A sum of squares for free fermions on an infinite decorated chain of three sites per cell

The c are fermion operators, and n = c†c. The number of particles is free. H is the sum of h over all shifts of the site numbers by multiples of 3. Enclose the ground-state energy per cell, e₀, for
  h = n₃ + (c†₁c₃ − c†₁c₄ + 2c†₂c₃ + c†₃c₅ + c†₃c₆ + h.c.)

Bounds are rounded outwards (lower ones down, upper ones up). Percentages come from the rounded numbers as printed.

The aim is to write the energy as a constant plus squares A†A, whose means cannot be negative. H is unchanged by complex conjugation and shifts. Average the ground state over the group that these generate, and write ≃ between operators that then have equal means. Then h ≃ n₃ + 2c†₁c₃ − 2c†₁c₄ + 4c†₂c₃ + 2c†₃c₅ + 2c†₃c₆. Take
  A₁ = c₁ + c₂ + 5c₃ + c₄ + 5c₅ + 5c₆
    A₁†A₁ = n₁ + n₂ + 25n₃ + n₄ + 25n₅ + 25n₆ + (c†₁c₂ + 5c†₁c₃ + c†₁c₄ + 5c†₁c₅ + 5c†₁c₆ + 5c†₂c₃ + c†₂c₄ + 5c†₂c₅ + 5c†₂c₆ + 5c†₃c₄ + 25c†₃c₅ + 25c†₃c₆ + 5c†₄c₅ + 5c†₄c₆ + 25c†₅c₆ + h.c.) ≃ 2n₁ + 26n₂ + 50n₃ + 12c†₁c₂ + 20c†₁c₃ + 2c†₁c₄ + 10c†₁c₅ + 10c†₁c₆ + 60c†₂c₃ + 2c†₂c₄ + 10c†₂c₅ + 10c†₂c₆ + 10c†₃c₄ + 50c†₃c₅ + 50c†₃c₆
  A₂ = 5c₁ − 7c₄ − 2c₅ − 5c₆ + 4c₇
    A₂†A₂ = 25n₁ + 49n₄ + 4n₅ + 25n₆ + 16n₇ − (35c†₁c₄ + 10c†₁c₅ + 25c†₁c₆ − 20c†₁c₇ − 14c†₄c₅ − 35c†₄c₆ + 28c†₄c₇ − 10c†₅c₆ + 8c†₅c₇ + 20c†₆c₇ + h.c.) ≃ 90n₁ + 4n₂ + 25n₃ + 28c†₁c₂ + 70c†₁c₃ − 126c†₁c₄ − 20c†₁c₅ − 50c†₁c₆ + 40c†₁c₇ + 20c†₂c₃ − 16c†₂c₄ − 40c†₃c₄
  A₃ = 3c†₁ + 10c†₂ − 10c†₃ − c†₄ + 2c†₅ + 2c†₆
    A₃†A₃ = 218 − 9n₁ − 100n₂ − 100n₃ − n₄ − 4n₅ − 4n₆ − (30c†₁c₂ − 30c†₁c₃ − 3c†₁c₄ + 6c†₁c₅ + 6c†₁c₆ − 100c†₂c₃ − 10c†₂c₄ + 20c†₂c₅ + 20c†₂c₆ + 10c†₃c₄ − 20c†₃c₅ − 20c†₃c₆ − 2c†₄c₅ − 2c†₄c₆ + 4c†₅c₆ + h.c.) ≃ 218 − 10n₁ − 104n₂ − 104n₃ − 56c†₁c₂ + 64c†₁c₃ + 6c†₁c₄ − 12c†₁c₅ − 12c†₁c₆ + 192c†₂c₃ + 20c†₂c₄ − 40c†₂c₅ − 40c†₂c₆ − 20c†₃c₄ + 40c†₃c₅ + 40c†₃c₆
  A₄ = 4c†₁ + 7c†₄ + c†₅ − 2c†₆ + 5c†₇
    A₄†A₄ = 95 − 16n₁ − 49n₄ − n₅ − 4n₆ − 25n₇ − (28c†₁c₄ + 4c†₁c₅ − 8c†₁c₆ + 20c†₁c₇ + 7c†₄c₅ − 14c†₄c₆ + 35c†₄c₇ − 2c†₅c₆ + 5c†₅c₇ − 10c†₆c₇ + h.c.) ≃ 95 − 90n₁ − n₂ − 4n₃ − 14c†₁c₂ + 28c†₁c₃ − 126c†₁c₄ − 8c†₁c₅ + 16c†₁c₆ − 40c†₁c₇ + 4c†₂c₃ − 10c†₂c₄ + 20c†₃c₄
Let W = 4A₁†A₁ + A₂†A₂ + A₃†A₃ + A₄†A₄, and compare it with the energy term by term:
operator | coefficient in W | in 120h
c†₁c₃ | 4·20 + 70 + 64 + 28 = 242 | 240
c†₁c₄ | 4·2 − 126 + 6 − 126 = −238 | −240
c†₂c₃ | 4·60 + 20 + 192 + 4 = 456 | 480
c†₃c₅ | 4·50 + 40 = 240 | 240
c†₃c₆ | 4·50 + 40 = 240 | 240
n₃ | 4·50 + 25 − 104 − 4 = 117 | 120
n₁ | 4·2 + 90 − 10 − 90 = −2 | 0
c†₁c₂ | 4·12 + 28 − 56 − 14 = 6 | 0
c†₁c₅ | 4·10 − 20 − 12 − 8 = 0 | 0
c†₁c₆ | 4·10 − 50 − 12 + 16 = −6 | 0
n₂ | 4·26 + 4 − 104 − 1 = 3 | 0
c†₂c₄ | 4·2 − 16 + 20 − 10 = 2 | 0
c†₂c₅ | 4·10 − 40 = 0 | 0
c†₂c₆ | 4·10 − 40 = 0 | 0
c†₃c₄ | 4·10 − 40 − 20 + 20 = 0 | 0
c†₁c₇ | 40 − 40 = 0 | 0
1 | 218 + 95 = 313 | 0
So 120h ≃ W − 313 + 2n₁ − 3n₂ + 3n₃ − 6c†₁c₂ − 2c†₁c₃ − 2c†₁c₄ + 6c†₁c₆ + 24c†₂c₃ − 2c†₂c₄. As ⟨W⟩ ≥ 0 and products of n's have means in [0, 1] and the other terms in [−½, ½], e₀ ≥ (−313 − 3 − 3 − 1 − 1 − 3 − 12 − 1)/120 = −337/120 ≥ −2.8084.

For an upper bound, take the product (unnormalized; a ket lists its sites' occupations, and its own creation operators stand in the order of those sites), repeated every six sites:
  6|1010⟩ − 5|1001⟩ − 5|0110⟩ + 4|0101⟩ − 2|0011⟩ on sites 2, 3, 5 and 6, with ⟨c†₂c₃⟩ = ⟨c†₅c₆⟩ = −25/53, ⟨c†₃c₅⟩ = −4/53, ⟨c†₃c₆⟩ = −5/53, ⟨n₃⟩ = 41/106, ⟨n₆⟩ = 45/106
  |10⟩ + |01⟩ on sites 4 and 7, with ⟨c†₄c₇⟩ = 1/2
The blocks are created one after another. Between two of them, hopping has mean 0, and densities are independent. For two cells, this gives 8·(−25/53) + 2·(−4/53) + 2·(−5/53) − 2·(1/2) = −271/53 from the hopping and 41/106 + 45/106 = 43/53 from the site terms. So per cell ⟨h⟩ = −114/53 ≤ −2.1509.

Hence −2.8084 ≤ e₀ ≤ −2.1509, a gap of 26% of the energy that the trial state gains by hopping (2.557 per cell). A ring of 12 sites gives −2.443 (uncertified).